Temple's inequality for hard-core bosons on a square antiprism

The bonds ⟨ij⟩ are 1–2, 1–3, 1–7, 1–8, 2–3, 2–4, 2–8, 3–4, 3–5, 4–5, 4–6, 5–6, 5–7, 6–7, 6–8, 7–8. N bosons, at most one to a site, have H = Σ [V nᵢnⱼ − t(bᵢ†bⱼ + bⱼ†bᵢ)]. Enclose the lowest eigenvalue E₀ for
  (a) N = 6; t = 1; V = 8
  (b) N = 6; t = 3; V = −2
  (c) N = 6; t = 3 on 1–2, 1–8, 2–3, 3–4, 4–5, 5–6, 6–7, 7–8 and 1 elsewhere; V = 4 on 1–2, 1–8, 2–3, 3–4, 4–5, 5–6, 6–7, 7–8 and 1 elsewhere

Bounds on energies and overlaps are rounded outwards (lower ones down, upper ones up). Percentages come from the rounded numbers as printed.

(a) No off-diagonal element is positive, so by Perron–Frobenius some ground state is nonnegative and has every symmetry. Up to the site permutations (1 2 3 4 5 6 7 8) and (1 3)(4 8)(5 7), the amplitudes (with their weights) are ψ₁ on 11111100 (8), ψ₂ on 11111010 (8), ψ₃ on 11110110 (8), ψ₄ on 11101110 (4). The weight w counts the configurations that share an amplitude. H is symmetric for the squared norm Σ wψ², and ⟨H⟩ = Σ wψ(Hψ)/Σ wψ². On the amplitudes, H acts as
  (Hψ)₁ = 70ψ₁ − 2ψ₂ − 2ψ₃
  (Hψ)₂ = −2ψ₁ + 72ψ₂ − 2ψ₃ − 2ψ₄
  (Hψ)₃ = −2ψ₁ − 2ψ₂ + 62ψ₃ − 2ψ₄
  (Hψ)₄ = −4ψ₂ − 4ψ₃ + 64ψ₄

Delete row and column 3. What is left maps (1, 1, 3) to (68, 64, 188), so none of its levels is below the smallest entry-by-entry ratio of the second vector to the first (Barta). By interlacing, the second level of these equations is at least β = 188/3. Then ⟨(H − E₀)(H − β)⟩ ≥ 0 gives E₀ ≥ ⟨H⟩ − σ²/(β − ⟨H⟩), for a state of variance σ² with ⟨H⟩ < β (Temple), while E₀ ≤ ⟨H⟩.

ψ = (1, 1, 3, 3) has Hψ = (62, 58, 176, 176), and
  ⟨ψ|ψ⟩ = 8 + 8 + 72 + 36 = 124
  ⟨ψ|Hψ⟩ = 496 + 464 + 4224 + 2112 = 7296
  ⟨Hψ|Hψ⟩ = 30752 + 26912 + 247808 + 123904 = 429376
So ⟨H⟩ = 7296/124 = 1824/31 ≤ 58.8388 and σ² = 429376/124 − (7296/124)² ≈ 0.7159. In terms of the three sums, Temple's bound is (β⟨ψ|Hψ⟩ − ⟨Hψ|Hψ⟩)/(β⟨ψ|ψ⟩ − ⟨ψ|Hψ⟩), so E₀ ≥ [(188/3)·7296 − 429376]/[(188/3)·124 − 7296] = 5220/89 ≥ 58.6516.

ψ = (3, 4, 12, 12) has Hψ = (178, 234, 706, 704), and
  ⟨ψ|ψ⟩ = 72 + 128 + 1152 + 576 = 1928
  ⟨ψ|Hψ⟩ = 4272 + 7488 + 67776 + 33792 = 113328
  ⟨Hψ|Hψ⟩ = 253472 + 438048 + 3987488 + 1982464 = 6661472
So ⟨H⟩ = 113328/1928 ≤ 58.7801 and σ² = 6661472/1928 − (113328/1928)² ≈ 0.0222. Then E₀ ≥ [(188/3)·113328 − 6661472]/[(188/3)·1928 − 113328] ≥ 58.7743. This state's squared overlap with the ground state is at least (β − ⟨H⟩)/(β − E₀) (Eckart), and so by the lower bound at least 0.998.

Hence 58.7743 ≤ E₀ ≤ 58.7801, a gap of 0.11% of the trial energy's depth below the best unsymmetrized configuration (at 64). Numerically (uncertified) E₀ ≈ 58.77771, so the lower bound has 59% of the slack.

(b) Now
  (Hψ)₁ = −24ψ₁ − 6ψ₂ − 6ψ₃
  (Hψ)₂ = −6ψ₁ − 18ψ₂ − 6ψ₃ − 6ψ₄
  (Hψ)₃ = −6ψ₁ − 6ψ₂ − 22ψ₃ − 6ψ₄
  (Hψ)₄ = −12ψ₂ − 12ψ₃ − 16ψ₄

Delete row and column 3. What is left maps (1, 1, 1) to (−30, −30, −28), so β = −30.

ψ = (3, 3, 4, 4) has Hψ = (−114, −120, −148, −148), and
  ⟨ψ|ψ⟩ = 72 + 72 + 128 + 64 = 336
  ⟨ψ|Hψ⟩ = −2736 − 2880 − 4736 − 2368 = −12720
  ⟨Hψ|Hψ⟩ = 103968 + 115200 + 175232 + 87616 = 482016
So ⟨H⟩ = −12720/336 = −265/7 ≤ −37.8571 and σ² = 482016/336 − (12720/336)² ≈ 1.4082. Then E₀ ≥ [−30·(−12720) − 482016]/[−30·336 + 12720] = −2092/55 ≥ −38.0364.

ψ = (11, 12, 14, 14) has Hψ = (−420, −450, −530, −536), and
  ⟨ψ|ψ⟩ = 968 + 1152 + 1568 + 784 = 4472
  ⟨ψ|Hψ⟩ = −36960 − 43200 − 59360 − 30016 = −169536
  ⟨Hψ|Hψ⟩ = 1411200 + 1620000 + 2247200 + 1149184 = 6427584
So ⟨H⟩ = −169536/4472 ≤ −37.9105 and σ² = 6427584/4472 − (169536/4472)² ≈ 0.0850. Then E₀ ≥ [−30·(−169536) − 6427584]/[−30·4472 + 169536] ≥ −37.9214. This state's squared overlap with the ground state is at least 0.998.

Hence −37.9214 ≤ E₀ ≤ −37.9105, a gap of 0.055% of the trial energy's depth below the best unsymmetrized configuration (at −18). Numerically E₀ ≈ −37.9134, so the lower bound has 73% of the slack.

(c) Now
  (Hψ)₁ = 22ψ₁ − 6ψ₂ − 2ψ₃
  (Hψ)₂ = −6ψ₁ + 21ψ₂ − 6ψ₃ − 2ψ₄
  (Hψ)₃ = −2ψ₁ − 6ψ₂ + 18ψ₃ − 6ψ₄
  (Hψ)₄ = −4ψ₂ − 12ψ₃ + 20ψ₄

Delete row and column 3. What is left maps (4, 5, 4) to (58, 73, 60), so β = 29/2.

ψ = (1, 2, 3, 3) has Hψ = (4, 12, 22, 16), and
  ⟨ψ|ψ⟩ = 8 + 32 + 72 + 36 = 148
  ⟨ψ|Hψ⟩ = 32 + 192 + 528 + 192 = 944
  ⟨Hψ|Hψ⟩ = 128 + 1152 + 3872 + 1024 = 6176
So ⟨H⟩ = 944/148 = 236/37 ≤ 6.3784 and σ² = 6176/148 − (944/148)² ≈ 1.0460. Then E₀ ≥ [(29/2)·944 − 6176]/[(29/2)·148 − 944] = 3756/601 ≥ 6.2495.

ψ = (6, 11, 15, 16) has Hψ = (36, 73, 96, 96), and
  ⟨ψ|ψ⟩ = 288 + 968 + 1800 + 1024 = 4080
  ⟨ψ|Hψ⟩ = 1728 + 6424 + 11520 + 6144 = 25816
  ⟨Hψ|Hψ⟩ = 10368 + 42632 + 73728 + 36864 = 163592
So ⟨H⟩ = 25816/4080 = 3227/510 ≤ 6.3275 and σ² = 163592/4080 − (25816/4080)² ≈ 0.0594. Then E₀ ≥ [(29/2)·25816 − 163592]/[(29/2)·4080 − 25816] ≥ 6.3201. This state's squared overlap with the ground state is at least 0.999.

Hence 6.3201 ≤ E₀ ≤ 6.3275, a gap of 0.054% of the trial energy's depth below the best unsymmetrized configuration (at 20). Numerically E₀ ≈ 6.32443, so the lower bound has 59% of the slack.